An electron on a dipole of charges ±1 at a separation of 20, lowest π state: a moment bootstrap for the energy, and which identities to add

An electron moves around two fixed point charges on the z axis: A, of charge 1, at z = −10, and B, of charge −1, at z = 10. Its distances are a from A and b from B. E is the lowest level with angular momentum 1 about the z axis. In atomic units, without the constant Coulomb energy between A and B,
  H = −∇²/2 + V, with V = 1/b − 1/a.
A large variational calculation gives E ≈ −0.076185 (computed), and the continuum for this symmetry starts at 0. The task is to prove a lower bound without a basis set.

The configurations are |a − b| ≤ 20 ≤ a + b. Let c = (a² + b² − 400)/(2ab), the cosine of the angle between the directions to A and B. The lowest state is unique and has no nodes beyond those that its symmetry forces, so it is χ times a function of a and b, where χ = x + iy. As ∇²χ = 0, ∇²(χf) = χΔf, where Δf = ∇²f + 2∇χ·∇f/χ. Then
  |∇a|² = 1, |∇b|² = 1, ∇a·∇b = c, Δa = 4/a, Δb = 4/b.

Let ψ be the lowest state, ⟨X⟩ the mean of X with weight |ψ|², and g = ∇ ln(ψ/χ). For any function f, ⟨f(H − E)⟩ = 0, which after integrating by parts reads
  ⟨f|g|²/2 + f(V − E) − Δf/4⟩ = 0.
For any vector field Y, integrating by parts gives
  ⟨Y·g + div Y/2⟩ = 0,
where div includes the weight |χ|², so that div(h∇v) = ∇h·∇v + hΔv. Here Y and ∇f must stay bounded near the charges, have no jumps, and grow at most like a power, so that no boundary term is left. The bootstrap keeps a few of these identities, forgets that they come from a wave function, and allows any probability distribution of the configuration and of g that satisfies them. The bound is the lowest energy of any allowed distribution. An identity that this distribution already satisfies can't improve it alone. One that it violates may not either, if other distributions tie with it. To prove a bound, add the identities with multipliers, so that f and Y become sums. Completing the square in g gives
  ⟨f(V − E) − Δf/4 + div Y/2 − |Y|²/(2f)⟩ ≤ 0, provided that f ≥ 0.
So if the function in these brackets is nowhere negative with E₀ in place of E, then (E − E₀)⟨f⟩ ≥ 0, and E ≥ E₀. “Proved” means that this was verified rigorously for all configurations by Bernstein subdivision. Proved bounds are rounded down, and the gaps and their percentages come from the bounds and E as printed. Limits are for ε → 0⁺, and a vanishing probability can still add to a mean that is large there. The distributions are rounded, so they meet even the kept identities only to within about 3% of their terms.

Each round scans a list of 28 simple identities for single additions, taking each f with its matching Y. It also looks for groups, by adding all the identities up to some degree and, if they gain, dropping the least useful in turn. It sets aside additions that gain too little, are numerically doubtful, or would bring more than 6 new identities or 17 in all. Of the rest it keeps the one with the largest estimate of ln(old gap/new gap)/(n + 1), even if another has a better bound. Here n is the number of identities added, and the gap is to the computed E. Any other additions shown are picked afterwards, and only if their bounds are worse and don't nearly tie. The tests on the distributions also come afterwards, and play no part in the choice.

Start with (1), (2) and (3):
  (1) f = 1: ⟨|g|²⟩/2 + ⟨1/b⟩ − ⟨1/a⟩ − E = 0.
  (2) Y = ∇a: ⟨∇a·g⟩ + 2⟨1/a⟩ = 0.
  (3) Y = ∇b: ⟨∇b·g⟩ + 2⟨1/b⟩ = 0.
With f = 1 and Y = 0.502∇a − 0.05∇b, E ≥ −0.103 is proved, which leaves a gap of 0.027 to the computed E.

Round 1. Some of the candidate identities:
  (4) f = b: ⟨b|g|²⟩/2 − ⟨1/b⟩ + 1 − ⟨b/a⟩ − E⟨b⟩ = 0.
Adding identities to those kept so far would give (computed):
  (4): E ≥ −0.0766
Keep (4). With f = 1 + 0.011b and Y = 0.6131∇a − 0.0231∇b, E ≥ −0.07665 is proved, which leaves a gap of 0.00047.
The allowed distribution with the lowest energy is about this one (computed), which no wave function has:
  probability 0.62 at a = 4.75, b = 21.59 (on the side of A), with g = −0.495∇a + 0.019∇b
  probability 0.2 at a = 2.9, b = 17.1 (between A and B, on the side of A), with g = −0.516∇a + 0.019∇b
  probability 0.18 at a = 3.8, b = 23.8 (on the axis, on the side of A), with g = −0.486∇a + 0.018∇b

Round 2. Some of the candidate identities, tested on this distribution with E = −0.07665:
  (5) Y = b∇a: ⟨b∇a·g⟩ + 2⟨b/a⟩ + ⟨c⟩/2 = 0.
    Here the left side is −10.4 + 10.2 + 0.1 ≈ −0.1.
  (6) f = a: ⟨a|g|²⟩/2 − ⟨1/a⟩ − 1 + ⟨a/b⟩ − E⟨a⟩ = 0.
    Here the left side is 0.51 − 0.25 − 1.00 + 0.20 + 0.32 ≈ −0.22.
  (7) Y = a∇b: ⟨a∇b·g⟩ + 2⟨a/b⟩ + ⟨c⟩/2 = 0.
    Here the left side is −0.584 + 0.398 + 0.124 ≈ −0.062.
  (8) f = a²: ⟨a²|g|²⟩/2 − 5/2 + ⟨a²/b⟩ − ⟨a⟩ − E⟨a²⟩ = 0.
    Here the left side is 2.18 − 2.50 + 0.86 − 4.21 + 1.40 ≈ −2.27.
  (9) Y = a²∇a: ⟨a²∇a·g⟩ + 3⟨a⟩ = 0.
    Here the left side is −8.9 + 12.6 ≈ 3.7.
  (10) Y = a²∇b: ⟨a²∇b·g⟩ + 2⟨a²/b⟩ + ⟨ac⟩ = 0.
    Here the left side is −3.05 + 1.71 + 1.38 ≈ 0.04.
  (11) Y = b∇b: ⟨b∇b·g⟩ + 5/2 = 0.
    Here the left side is −2.79 + 2.50 ≈ −0.29.
  (12) Y = a∇a: ⟨a∇a·g⟩ + 5/2 = 0.
    Here the left side is −2.06 + 2.50 ≈ 0.44.
Adding identities to those kept so far would give (computed):
  (5), (6) and (7): E ≥ −0.07641
  (8), (9) and (10): E ≥ −0.07653
  (11): no gain (meaning under about 1% of what is left to gain)
  (6), (7) and (12): E ≥ −0.07647
  (7): E ≥ −0.07662
Keep (5), (6) and (7). Leaving one of them out would give, for example (computed):
  (5) and (7) alone: E ≥ −0.07650
  (5) and (6) alone: E ≥ −0.07651
With f = 1 − 0.0013a + 0.033b and Y = (0.5974 + 0.0116b)∇a + (−0.011 − 0.003a)∇b, E ≥ −0.07642 is proved, which leaves a gap of 0.00024.
The allowed distribution with the lowest energy is about this one (computed), which no wave function has:
  probability 0.67 at a = 5.9, b = 21 (on the side of A), with g = −0.499∇a + 0.017∇b
  probability 0.18 at a = 3.7, b = 23.7 (on the axis, on the side of A), with g = −0.491∇a + 0.012∇b
  probability 0.15 at a = 3.05, b = 16.95 (between A and B, on the side of A), with g = −0.51∇a + 0.013∇b
  probability 0.036ε at a = ε, b = 20 + ε (at A), with g = −0.5∇a + 0.0066∇b

Round 3. Some of the candidate identities, tested on this distribution with E = −0.07642:
  (12) as above.
    Here the left side is −2.51 + 2.50 ≈ −0.01.
  (11) as above.
    Here the left side is −2.62 + 2.50 ≈ −0.12.
  (13) f = b²: ⟨b²|g|²⟩/2 − 5/2 − ⟨b²/a⟩ + ⟨b⟩ − E⟨b²⟩ = 0.
    Here the left side is 54 − 3 − 106 + 21 + 34 ≈ 0.
  (14) Y = b²∇a: ⟨b²∇a·g⟩ + 2⟨b²/a⟩ + ⟨bc⟩ = 0.
    Here the left side is −217 + 212 + 6 ≈ 1.
  (15) f = ab: ⟨ab|g|²⟩/2 − ⟨a/b⟩ − ⟨b/a⟩ + ⟨a⟩ − ⟨b⟩ − ⟨c⟩/2 − E⟨ab⟩ = 0.
    Here the left side is 13.0 − 0.2 − 5.1 + 5.1 − 20.9 − 0.1 + 8.1 ≈ −0.1.
  (16) Y = ab∇a: ⟨ab∇a·g⟩ + 5⟨b⟩/2 + ⟨ac⟩/2 = 0.
    Here the left side is −52.6 + 52.2 + 0.7 ≈ 0.3.
  (8) as above.
    Here the left side is 3.32 − 2.50 + 1.30 − 5.08 + 2.08 ≈ −0.88.
Adding identities to those kept so far would give (computed):
  (12): no gain
  (11): E ≥ −0.076399
  (8), (11), (13), (14), (15) and (16): E ≥ −0.076309
Keep (8), (11), (13), (14), (15) and (16). Leaving one of them out would give, for example (computed):
  (11), (13), (14), (15) and (16) alone: E ≥ −0.076329
  (8), (11), (13), (14) and (15) alone: E ≥ −0.076343
With f = 1 − 0.0092a + 0.07332b − 0.0002a² + 0.00166ab − 0.00146b² and Y = (0.62924 + 0.0282b + 0.0006ab − 0.0006b²)∇a + (−0.00132 − 0.0045a − 0.0009b)∇b, E ≥ −0.076313 is proved, which leaves a gap of 0.00013.
The allowed distribution with the lowest energy is left out, because once rounded it would make an addition that gains look useless.

Round 4. Some of the candidate identities:
  (17) Y = b²∇b: ⟨b²∇b·g⟩ + 3⟨b⟩ = 0.
  (18) f = a²b: ⟨a²b|g|²⟩/2 − ⟨a²/b⟩ − 5⟨b⟩/2 + ⟨a²⟩ − ⟨ab⟩ − ⟨ac⟩ − E⟨a²b⟩ = 0.
  (19) Y = a²b∇a: ⟨a²b∇a·g⟩ + 3⟨ab⟩ + ⟨a²c⟩/2 = 0.
  (20) Y = a²b∇b: ⟨a²b∇b·g⟩ + 5⟨a²⟩/2 + ⟨abc⟩ = 0.
Adding identities to those kept so far would give (computed):
  (17): no gain
  (10): no gain
  (18), (19) and (20): E ≥ −0.076206
  (12): E ≥ −0.076308
Keep (18), (19) and (20). With f = 1 + 0.00025a + 0.03925b − 0.00038a² + 0.00014ab − 0.000876b² + 0.000011a²b and Y = (0.624843 + 0.0097b + 0.00006ab − 0.00025b² + 0.000001a²b)∇a + (−0.013337 − 0.00436a − 0.00007b − 0.0000002a²b)∇b, E ≥ −0.076207 is proved, which leaves a gap of 0.000022.
The allowed distribution with the lowest energy is about this one (computed), which no wave function has:
  probability 0.583 at a = 5.58, b = 21.82 (on the side of A), with g = −0.499∇a + 0.027∇b
  probability 0.23 at a = 2.26, b = 20.61 (on the side of A), with g = −0.5∇a + 0.017∇b
  probability 0.1 at a = 4.25, b = 15.75 (between A and B, on the side of A), with g = −0.511∇a + 0.023∇b
  probability 0.057 at a = 11.1, b = 19.1 (on the side of A), with g = −0.509∇a + 0.044∇b
  probability 0.019 at a = 12.5, b = 32.5 (on the axis, on the side of A), with g = −0.501∇a + 0.051∇b
  probability 0.011 at a = 1, b = 19 (between A and B, on the side of A), with g = −0.503∇a + 0.013∇b

Round 5. Some of the candidate identities, tested on this distribution with E = −0.076207:
  (12) as above.
    Here the left side is −2.50 + 2.50 ≈ 0.00.
  (21) Y = a³∇b: ⟨a³∇b·g⟩ + 2⟨a³/b⟩ + 3⟨a²c⟩/2 = 0.
    Here the left side is −37.3 + 21.0 + 16.5 ≈ 0.2.
  (22) Y = b³∇a: ⟨b³∇a·g⟩ + 2⟨b³/a⟩ + 3⟨b²c⟩/2 = 0.
    Here the left side is −4690 + 4460 + 220 ≈ −10.
Adding identities to those kept so far would give (computed):
  (12): no gain
  (21): no gain
  (22): E ≥ −0.0761905
Keep (22). With f = 1 − 0.000116a + 0.0350737b − 0.000364a² − 0.00006ab − 0.000845b² + 0.000032a²b and Y = (0.674118 + 0.0014884b − 0.00002ab + 0.000025b² + 0.000011a²b − 0.0000041b³)∇a + (−0.0175347 − 0.003551a − 0.00003b + 0.0000008a²b)∇b, E ≥ −0.0761907 is proved, which leaves a gap of 0.0000057.

With 17 identities, the gap is 0.021% of the first one, and 0.0075% of the binding energy.